The first gap of a non-separable three-dimensional optical lattice, without searching the zone

An atom in the infinite continuum has H = −(∂x² + 0.75∂y² + 1.5∂z²) + V, of period 2π in each coordinate, with

V = −0.6 C₁ − 0.5 C₂ − 0.5 C₃ + 0.1 C₄ − 0.2 C₅ − 0.1 C₆
C₁ = cos x
C₂ = cos y
C₃ = cos z
C₄ = cos 2x
C₅ = cos x cos z
C₆ = cos 2y cos z

All quantities are dimensionless, and Eₙ(k) is the nth Bloch level. Bound Δ = min E₂(k) − max E₁(k).

Bounds are rounded outwards (lower ones down, upper ones up). Percentages and bounds on Δ come from the printed numbers.

First compare with separable potentials. For factors in [−1, 1], a product falls short of 1 by at most the sum of their shortfalls, and is at most the mean of their squares. Both bounds are exact at the origin:

−1 + cos x + cos z ≤ C₅ ≤ 1/2 + (1/4) cos 2x + (1/4) cos 2z
−1 + cos 2y + cos z ≤ C₆ ≤ 1/2 + (1/4) cos 4y + (1/4) cos 2z
V ≥ V₋ = −0.15 − 0.6 cos x + 0.05 cos 2x − 0.5 cos y − 0.025 cos 4y − 0.5 cos z − 0.075 cos 2z
V ≤ V₊ = 0.3 − 0.8 cos x + 0.1 cos 2x − 0.5 cos y − 0.1 cos 2y − 0.8 cos z

Their bands are sums of one-dimensional bands, whose edges are periodic or antiperiodic levels. Leaving out the constants:

axis | V₋: band 1 starts above | V₋: band 2 starts above | V₊: band 1 ends below
x | −0.154 | 0.489 | −0.200
y | −0.144 | 0.388 | −0.114
z | −0.083 | 0.608 | −0.071

So E₁ ≤ 0.3 − 0.2 − 0.114 − 0.071 = −0.085 and, exciting along y, E₂ ≥ −0.15 − 0.154 + 0.388 − 0.083 = 0.001. That proves Δ ≥ 0.086.

Next put walls at x, y, z = ±π. Every Bloch state is allowed by free (Neumann) walls, and every state within hard (Dirichlet) walls obeys any Bloch condition. So at all k, E₂ is at least the second free level N₂, and E₁ at most the first hard level D₁. The box's states separate by parity. Term by term V ≥ −(0.6×1 + 0.5×1 + 0.5×1 + 0.1×1 + 0.2×1 + 0.1×1) = −2, and subdividing the cell proves V ≥ v = −1.81.

The factor cosⁿ(x/2) vanishes on the walls, and has ⟨−∂x²⟩ = n²/(8n − 4) and ⟨cos hx⟩ = n!²/[(n − h)!(n + h)!]. The product with n = 2, 2 and 1 has kinetic energy 1/3 + 1/4 + 3/8, and ⟨C₁⟩ = 2/3, ⟨C₂⟩ = 2/3, ⟨C₃⟩ = 1/2, ⟨C₄⟩ = 1/6, ⟨C₅⟩ = 1/3 and ⟨C₆⟩ = 1/12. So D₁ ≤ −0.083.

N₂ is the least of the second all-even free level and the other parities' lowest ones.

In large bases of sines and cosines, Ritz's method and a Schur complement, with V ≥ −1.81 on the omitted functions, give:

walls | first function | its energy | lowest level | second level
free | 1 | 0 | [−0.410, −0.409] | [0.589, 0.590]
free | sin(z/2) | 0.625 | [0.345, 0.346] | –
free | sin(y/2) | 0.4375 | [0.13212, 0.13213] | –
free | sin(x/2) | 0.55 | [0.268, 0.269] | –
free | sin(y/2) sin(z/2) | 1.0625 | [0.866, 0.867] | –
free | sin(x/2) sin(z/2) | 1.125 | [0.918, 0.919] | –
free | sin(x/2) sin(y/2) | 0.9875 | [0.808, 0.809] | –
free | sin(x/2) sin(y/2) sin(z/2) | 1.5625 | [1.438, 1.439] | –
hard | cos(x/2) cos(y/2) cos(z/2) | −0.0375 | [−0.14931, −0.14930] | –

So N₂ ≥ 0.13212, from the sin(y/2) level, D₁ ≤ −0.14930, and Δ ≥ 0.28142. Conversely, E₂ ≤ 0.13213 at k = (0, 1/2, 0) and E₁ ≥ −0.14931 at (1/2, 1/2, 1/2), so Δ ≤ 0.28144. Reflected in the walls, a box's states are Bloch states, and here the walls lose nothing within the precision. Smaller bases, with at least one function for each level, fall short of that upper bound on Δ as follows.

kinetic energy up to | free functions | N₂ ≥ | D₁ ≤ | Δ ≥ | relative shortfall | time
1 | 11 | −0.81 | −0.03 | −0.78 | 377% | 0.3 s
2.5 | 31 | 0.02 | −0.07 | 0.09 | 68% | 0.2 s
5 | 70 | 0.1314 | −0.1445 | 0.2759 | 2.0% | 39 ms
10 | 176 | 0.13212 | −0.14927 | 0.28139 | 0.018% | 47 ms
20 | 451 | 0.13212 | −0.14930 | 0.28142 | 0.0071% | 82 ms

Moving one pair of walls to 0 and 2π gives N₂ ≥ −0.346 and D₁ ≤ 0.51 for x; N₂ ≥ −0.366 and D₁ ≤ 0.357 for y; N₂ ≥ −0.251 and D₁ ≤ 0.479 for z. Each of these fails to separate the bands.